Local energies for two electrons on a graph of five sites and five bonds

The bonds ⟨ij⟩ are 1–2, 1–3, 2–3, 3–4, 4–5. An up and a down electron hop with amplitude −t, and have energy U on the same site and V on bonded sites. Enclose the lowest eigenvalue E₀ for
  (a) t = 1; U = 12; V = 2
  (b) t = 3 on 3–4 and 1 elsewhere; U = −4; V = −2

Bounds are rounded outwards (lower ones down, upper ones up). Percentages come from the rounded numbers as printed.

(a) Let ψ depend on the particles' sites, in the order named. No off-diagonal element is positive, so by Perron–Frobenius some ground state is nonnegative and has every symmetry. Up to the site permutation (1 2), and exchanging the electrons, the amplitudes (with their weights) are ψ₁ on [1,1] (2), ψ₂ on [1,2] (2), ψ₃ on [1,3] (4), ψ₄ on [1,4] (4), ψ₅ on [1,5] (4), ψ₆ on [3,3] (1), ψ₇ on [3,4] (2), ψ₈ on [3,5] (2), ψ₉ on [4,4] (1), ψ₁₀ on [4,5] (2), ψ₁₁ on [5,5] (1). The weight w counts the configurations that share an amplitude. H is symmetric for the squared norm Σ wψ², and ⟨H⟩ = Σ wψ(Hψ)/Σ wψ². On the amplitudes, H acts as
  (Hψ)₁ = 12ψ₁ − 2ψ₂ − 2ψ₃
  (Hψ)₂ = −2ψ₁ + 2ψ₂ − 2ψ₃
  (Hψ)₃ = −ψ₁ − ψ₂ + ψ₃ − ψ₄ − ψ₆
  (Hψ)₄ = −ψ₃ − ψ₄ − ψ₅ − ψ₇
  (Hψ)₅ = −ψ₄ − ψ₅ − ψ₈
  (Hψ)₆ = −4ψ₃ + 12ψ₆ − 2ψ₇
  (Hψ)₇ = −2ψ₄ − ψ₆ + 2ψ₇ − ψ₈ − ψ₉
  (Hψ)₈ = −2ψ₅ − ψ₇ − ψ₁₀
  (Hψ)₉ = −2ψ₇ + 12ψ₉ − 2ψ₁₀
  (Hψ)₁₀ = −ψ₈ − ψ₉ + 2ψ₁₀ − ψ₁₁
  (Hψ)₁₁ = −2ψ₁₀ + 12ψ₁₁
The row sums are 8, −2, −3, −4, −3, 6, −3, −4, 8, −1, 10, so E₀ ≥ −4 (Gershgorin).

For any positive ψ, the lowest level is a weighted average of the entry-by-entry ratios Hψ/ψ, as the overlap of ψ with that nonnegative ground state shows. So the least ratio is a lower bound (Barta), while ⟨H⟩ is an upper bound. ψ = (1, 2, 3, 6, 5, 2, 4, 5, 1, 2, 1) gives Hψ = (2, −4, −8, −18, −16, 4, −12, −16, 0, −3, 8), with ratios of about 2, −2, −2.67, −3, −3.2, 2, −3, −3.2, 0, −1.5, 8. The least gives E₀ ≥ −16/5 = −3.2, and ⟨H⟩ = (4 − 16 − 96 − 432 − 320 + 8 − 96 − 160 − 12 + 8)/(2 + 8 + 36 + 144 + 100 + 4 + 32 + 50 + 1 + 8 + 1) = −556/193 ≤ −2.8808.

ψ = (2, 4, 8, 20, 19, 4, 14, 19, 3, 5, 1) gives Hψ = (0, −12, −22, −61, −58, −12, −38, −57, −2, −13, 2), with ratios of about 0, −3, −2.75, −3.05, −3.05, −3, −2.71, −3, −0.67, −2.6, 2. The least gives E₀ ≥ −58/19 ≥ −3.0527, and ⟨H⟩ = (−96 − 704 − 4880 − 4408 − 48 − 1064 − 2166 − 6 − 130 + 2)/(8 + 32 + 256 + 1600 + 1444 + 16 + 392 + 722 + 9 + 50 + 1) = −450/151 ≤ −2.9801.

Hence −3.0527 ≤ E₀ ≤ −2.9801, a gap of 2.4% of the trial energy's depth below the best unsymmetrized configuration (at 0). Numerically (uncertified) E₀ ≈ −2.9874, so the lower bound has 90% of the slack.

(b) Now
  (Hψ)₁ = −4ψ₁ − 2ψ₂ − 2ψ₃
  (Hψ)₂ = −2ψ₁ − 2ψ₂ − 2ψ₃
  (Hψ)₃ = −ψ₁ − ψ₂ − 3ψ₃ − 3ψ₄ − ψ₆
  (Hψ)₄ = −3ψ₃ − ψ₄ − ψ₅ − ψ₇
  (Hψ)₅ = −ψ₄ − ψ₅ − ψ₈
  (Hψ)₆ = −4ψ₃ − 4ψ₆ − 6ψ₇
  (Hψ)₇ = −2ψ₄ − 3ψ₆ − 2ψ₇ − ψ₈ − 3ψ₉
  (Hψ)₈ = −2ψ₅ − ψ₇ − 3ψ₁₀
  (Hψ)₉ = −6ψ₇ − 4ψ₉ − 2ψ₁₀
  (Hψ)₁₀ = −3ψ₈ − ψ₉ − 2ψ₁₀ − ψ₁₁
  (Hψ)₁₁ = −2ψ₁₀ − 4ψ₁₁
The row sums are −8, −6, −9, −6, −3, −14, −11, −6, −12, −7, −6, so E₀ ≥ −14.

ψ = (1, 1, 2, 2, 1, 6, 5, 2, 6, 2, 1) gives Hψ = (−10, −8, −20, −14, −5, −62, −52, −13, −58, −17, −8), with ratios of about −10, −8, −10, −7, −5, −10.33, −10.4, −6.5, −9.67, −8.5, −8. The least gives E₀ ≥ −52/5 = −10.4, and ⟨H⟩ = (−20 − 16 − 160 − 112 − 20 − 372 − 520 − 52 − 348 − 68 − 8)/(2 + 2 + 16 + 16 + 4 + 36 + 50 + 8 + 36 + 8 + 1) = −1696/179 ≤ −9.4748.

ψ = (2, 2, 3, 2, 1, 10, 8, 2, 9, 2, 1) gives Hψ = (−18, −14, −29, −20, −5, −100, −79, −16, −88, −20, −8), with ratios of about −9, −7, −9.67, −10, −5, −10, −9.875, −8, −9.78, −10, −8. The least gives E₀ ≥ −10, and ⟨H⟩ = (−72 − 56 − 348 − 160 − 20 − 1000 − 1264 − 64 − 792 − 80 − 8)/(8 + 8 + 36 + 16 + 4 + 100 + 128 + 8 + 81 + 8 + 1) = −1932/199 ≤ −9.7085.

Hence −10 ≤ E₀ ≤ −9.7085, a gap of 5.1% of the trial energy's depth below the best unsymmetrized configuration (at −4). Numerically E₀ ≈ −9.7849, so the lower bound has 74% of the slack.